Random pinning in a harmonic chain of fused hexagons: the zero-point energy

Atoms of mass 1 on the infinite chain of fused hexagons (two legs ABAB…, with rungs between the A sites) have one displacement x each. An A site (1/2 of all) has 2 leg bonds and 1 rung bond, and a B site has 2 leg bonds. A bond costs ½K(x_i − x_j)², with K = 1 (leg) and 3 (rung), and each A site has a tether x². Independently, with probability 3/4, each tether has its stiffness multiplied by 16.
Bound the quantum ground-state energy per atom, e, with ħ = 1.

Bounds and ranges, including those in percent, are rounded outwards (lower ends down, upper ends up). Gaps and other percentages come from the printed bounds.

Let ξ = 1 or 16 be the factor on a tether's stiffness, so that ξ_k = ⟨ξᵏ⟩ = 49/4, 769/4, 12289/4, 196609/4. With D the force-constant matrix in mass-weighted coordinates, e = ½ tr √D per atom. This is 0.977507 to 0.977508 if every ξ = 1, and 1.869046 to 1.869047 if every ξ = 16. It is jointly concave in the ξ's and, as a trace norm, jointly convex in their square roots. By Jensen's inequality, the uniform crystal with ξ = 49/4 gives e ≤ 1.7048, and that with ξ = 169/16 = ⟨√ξ⟩² gives e ≥ 1.6238. Raising one ξ lowers D^(−1/2), and with it the slope of e in any other, so e is also concave in the probability. Two pure domains thus give e ≥ 1/4 × 0.977507 + 3/4 × 1.869046 ≥ 1.6461.

At most μ₀ = 1 mode per atom can have ω > 0. The moments μ_k = tr Dᵏ per atom are sums over closed walks on the atoms. Staying has the weight (5 + 2ξ)/m on A and 2/m on B, and stepping along a bond −K/m. Using one tether j times brings a factor ξ_j:
μ₁ = 7/2 + ξ₁ = 63/4
μ₂ = 21 + 10ξ₁ + 2ξ₂ = 528
μ₃ = 155 + 108ξ₁ + 30ξ₂ + 4ξ₃ = 39069/2
μ₄ = 1234 + 1136ξ₁ + 388ξ₂ + 36ξ₁² + 80ξ₃ + 8ξ₄ = 2936573/4

Now 2e sums ω over the modes, and μ_k sums ω²ᵏ. By Hölder's inequality, e ≤ ½√(μ₀μ₁) ≤ 1.9844 and e ≥ ½√(μ₁³/μ₂) ≥ 1.3601. Polynomials that are nonnegative for ω ≥ 0 and have no odd power beyond ω, summed over the modes, do better:
(ω − 1.5)²(ω − 6)²(ω² + 15ω + 65.25) = ω⁶ − 85.5ω⁴ + 2900.8125ω² − 7593.75ω + 5285.25 ≥ 0, so 15187.5e ≤ 5285.25μ₀ + 2900.8125μ₁ − 85.5μ₂ + μ₃, or e ≤ 1.6701.
ω(ω − 3)²(ω − 6)²(11ω³ + 198ω² + 1251ω + 2916) = 11ω⁸ − 1026ω⁶ + 33291ω⁴ − 539460ω² + 944784ω ≥ 0, so 1889568e ≥ 539460μ₁ − 33291μ₂ + 1026μ₃ − 11μ₄, or e ≥ 1.5271.

Such polynomials with n double roots need the moments up to μ_2n, and the best roots are Gauss nodes. The moments are exact, from an expansion in the fluctuations of ξ with the listed number of terms.
n | μ_2n/μ_(2n−1) | terms | e ≥ | e ≤ | gap/upper bound | seconds from n − 1 to n
2 | 37.6 | 22 | 1.549 | 1.667 | 7.1% | 0.002
3 | 38.0 | 49 | 1.602 | 1.656 | 3.3% | 0.003
4 | 38.3 | 96 | 1.6416 | 1.6490 | 0.45% | 0.003
5 | 38.6 | 178 | 1.64610 | 1.64877 | 0.16% | 0.003
6 | 38.8 | 319 | 1.64808 | 1.64862 | 0.033% | 0.005
8 | 39.2 | 956 | 1.648441 | 1.648555 | 0.0069% | 0.007
10 | 39.4 | 2624 | 1.648542 | 1.648548 | 0.00036% | 0.02
In all, 1.648542 ≤ e ≤ 1.648548.

The random mixture lies 0.144% to 0.145% above two pure domains. At other probabilities, with n = 15:
probability | μ₁ | μ₂ | e ≥ | e ≤ | excess over domains
0.1 | 6 | 99 | 1.067836 | 1.067837 | 0.110% to 0.111%
0.25 | 8.25 | 198 | 1.202824 | 1.202825 | 0.202% to 0.203%
0.5 | 12 | 363 | 1.426486 | 1.426487 | 0.225% to 0.226%
0.9 | 18 | 627 | 1.781032 | 1.781033 | 0.063% to 0.065%